Bounds on the magnetization curve of the mixed-spin (1/2, 1) Heisenberg antiferromagnet on a modulated square lattice, J = (1, 1/3, 1/2)

Spins 1/2 (A and C sites) and 1 (B sites) sit on an infinite square lattice with a periodic pattern of couplings. Its 2D cell has five sites (A1, A2, B, C1, C2), and B(1,0) is B shifted by (1,0) cells. Each cell's ten bonds form three symmetry classes:
class 1, J₁ = 1: A1–B, A1–B(1,0), A2–B, A2–B(−1,0) (making one-dimensional strands)
class 2, J₂ = 1/3: A1–C1, A1–C1(1,0), A2–C2(0,−1), A2–C2(−1,−1) (making chains)
class 3, J₃ = 1/2: C1–C2, C1–C2(−1,0) (making chains)
H = Σ J Sᵢ·Sⱼ − h Σ Sᶻᵢ counts each bond once, with ħ = 1. Bound the ground-state energy per site e at every h ≥ 0, and the field h* at which all spins become polarized.

Decimal bounds and ranges are rounded outwards (lower ends down, upper ends up). Gaps and the trial energy's size come from the rounded bounds.

Let c₁, c₂, c₃ be the mean of ⟨S·S⟩ over each class, and m that of ⟨Sᶻ⟩, which by site letter is m = (2/5)m(A) + (1/5)m(B) + (2/5)m(C). Then e = (4/5)c₁ + (4/15)c₂ + (1/5)c₃ − hm. A piece with total spin T has Tᶻ ≤ T, so any rising line under its levels, plotted against T, is an operator inequality in Tᶻ. Averaged over the piece's symmetry copies, it holds for these means in any state. S₁, S₂, … are a piece's spins as listed, and a sum of spins shares its letter with its quantum number.

The bond A1–B has levels −1, 1/2 at T = 1/2, 3/2, so c₁ ≥ max[−1, (3/2)m(A) + (3/2)m(B) − 7/4].
The bond A1–C1 has levels −3/4, 1/4 at T = 0, 1, so c₂ ≥ max[−3/4, m(A) + m(C) − 3/4].
The bond C1–C2 likewise gives c₃ ≥ max[−3/4, 2m(C) − 3/4].
(a) On the square {A1, A2(1,0), B, B(1,0)} (opposite corners first), K = S₁+S₂, L = S₃+S₄ and T = K+L give K·L = (1/2)T(T+1) − (1/2)L(L+1) − (1/2)K(K+1). Its lowest level for each T is −2, −3, −1, 2 at T = 0, 1, 2, 3, and Tᶻ averages to 2m(A) + 2m(B). So
  4c₁ ≥ max[−3, 4m(A) + 4m(B) − 5, 6m(A) + 6m(B) − 7].
(b) On the square {A1, A1(1,0), C1(1,0), B(1,0)} (opposite corners first), K = S₁+S₂, L = S₃+S₄ and T = K+L give K·L = (1/2)T(T+1) − (1/2)L(L+1) − (1/2)K(K+1). Its lowest level for each T is −5/2, −1, 3/2 at T = 1/2, 3/2, 5/2, and Tᶻ averages to 2m(A) + m(B) + m(C). So
  2c₁ + 2c₂ ≥ max[−5/2, 3m(A) + (3/2)m(B) + (3/2)m(C) − 13/4, 5m(A) + (5/2)m(B) + (5/2)m(C) − 19/4].
(c) On the square {A1, C2, C1, C1(1,0)} (opposite corners first), K = S₁+S₂, L = S₃+S₄ and T = K+L give K·L = (1/2)T(T+1) − (1/2)L(L+1) − (1/2)K(K+1). Its lowest level for each T is −2, −1, 1 at T = 0, 1, 2, and Tᶻ averages to m(A) + 3m(C). So
  2c₂ + 2c₃ ≥ max[−2, m(A) + 3m(C) − 2, 2m(A) + 6m(C) − 3].

Minimizing e under these, with c₁ ≤ 1/2, c₂ ≤ 1/4, c₃ ≤ 1/4, |m(A)| ≤ 1/2, |m(B)| ≤ 1 and |m(C)| ≤ 1/2, gives a broken line:
h | optimal c₁, c₂, c₃ | optimal m(A), m(B), m(C) | e ≥
0 to 1/2 | −3/4, −1/2, −1/2 | 0, 1/2, 0 | −5/6 − (1/10)h
1/2 to 7/8 | −3/4, −1/4, −3/4 | 1/2, 0, −1/6 | −49/60 − (2/15)h
7/8 to 3/2 | −3/4, −1/20, −11/20 | 1/2, 0, 1/10 | −217/300 − (6/25)h
3/2 to 5 | −3/4, 1/4, 1/4 | 1/2, 0, 1/2 | −29/60 − (2/5)h
above 5 | 1/2, 1/4, 1/4 | 1/2, 1, 1/2 | 31/60 − (3/5)h
As e is concave in h, and its slope is at least −3/5, only the corners need proof, each by a positive combination of the inequalities:
  h = 0: e = (11/15)c₁ + (1/15)(c₁ + c₂) + (1/5)(c₂ + c₃) ≥ −11/20 − 1/12 − 1/5 = −5/6
  h = 1/2: e = (41/60)c₁ + (1/20)(c₁ − m(A) − m(B)) + (1/60)(4c₁ + 4c₂ − 6m(A) − 3m(B) − 3m(C)) + (1/10)(c₂ + c₃) + (1/20)(2c₂ + 2c₃ − m(A) − 3m(C)) ≥ −41/80 − 1/16 − 13/120 − 1/10 − 1/10 = −53/60
  h = 7/8: e = (1/40)(−m(A)) + (73/120)c₁ + (1/8)(c₁ − m(A) − m(B)) + (1/60)(4c₁ + 4c₂ − 6m(A) − 3m(B) − 3m(C)) + (1/10)(2c₂ + 2c₃ − m(A) − 3m(C)) ≥ −1/80 − 73/160 − 5/32 − 13/120 − 1/5 = −14/15
  h = 3/2: e = (1/10)(−m(A)) + (1/5)(c₃ − 2m(C)) + (13/30)c₁ + (1/10)(c₁ − m(A) − m(B)) + (1/15)(4c₁ + 4c₂ − 6m(A) − 3m(B) − 3m(C)) ≥ −1/20 − 3/20 − 13/40 − 1/8 − 13/30 = −13/12
  h = 5: e = (3/5)(−m(C)) + (8/15)(−c₂) + (1/5)(c₃ − 2m(C)) + (1/5)(4c₁ + 4c₂ − 10m(A) − 5m(B) − 5m(C)) ≥ −3/10 − 2/15 − 3/20 − 19/10 = −149/60

Trial states give upper bounds. In the cone state the spins have azimuth 0° at A1, 0° at A2, 180° at B, 180° at C1, 0° at C2, advancing by 0° and 180° per cell along the axes, and one polar angle θ. So e ≤ −(31/60) sin²θ + (31/60) cos²θ − (3/5)h cos θ, which is least at cos θ = (9/31)h, up to 1.
State 1 has A1 and A2 down and the rest up: c₁ = −1/2, c₂ = −1/4, c₃ = 1/4 and m = 1/5, so e ≤ −5/12 − (1/5)h.
State 2 has all spins up: c₁ = 1/2, c₂ = 1/4, c₃ = 1/4 and m = 3/5, so e ≤ 31/60 − (3/5)h.

The pieces are added one at a time below. Gaps are relative to 0.516, the size of the trial energy at h = 0. The last column is what the inequalities allow once e is at most the trial energy, before that is rounded.
h | e ≥ from bonds | with (a) | with (b) | with (c) | e ≤ | gap | m over its saturated value
0 | −1.150 | −0.950 | −0.884 | −0.834 | −0.516 (cone) | 62% | ≤ 0.63
1 | −1.250 | −1.050 | −0.984 | −0.964 | −0.616 (state 1) | 67% | ≤ 0.78
2 | −1.484 | −1.284 | −1.284 | −1.284 | −0.865 (cone) | 81% | 0.02 to 0.90
3 | −1.884 | −1.684 | −1.684 | −1.684 | −1.300 (cone) | 74% | 0.28 to 0.99
4 | −2.284 | −2.084 | −2.084 | −2.084 | −1.883 (state 2) | 39% | 0.53 to 1.00

Above h = 5 the lower bound equals the polarized state's energy, so h* ≤ 5. The cone is lower than that state up to h = 31/9. Small tilts εu, with u = 8, 8, −7, −1, 1 on A1, A2, B, C1, C2 and reversed with each step along the second axis, do better. As Σ(uᵢ − uⱼ)² is 900, 324 and 8 by class, they change a cell's energy by ε²/2 times hΣSᵢuᵢ² − ΣJSᵢSⱼ(uᵢ − uⱼ)² = 114h − 478, which is negative for h < 239/57. So 4.192 ≤ h* ≤ 5.000.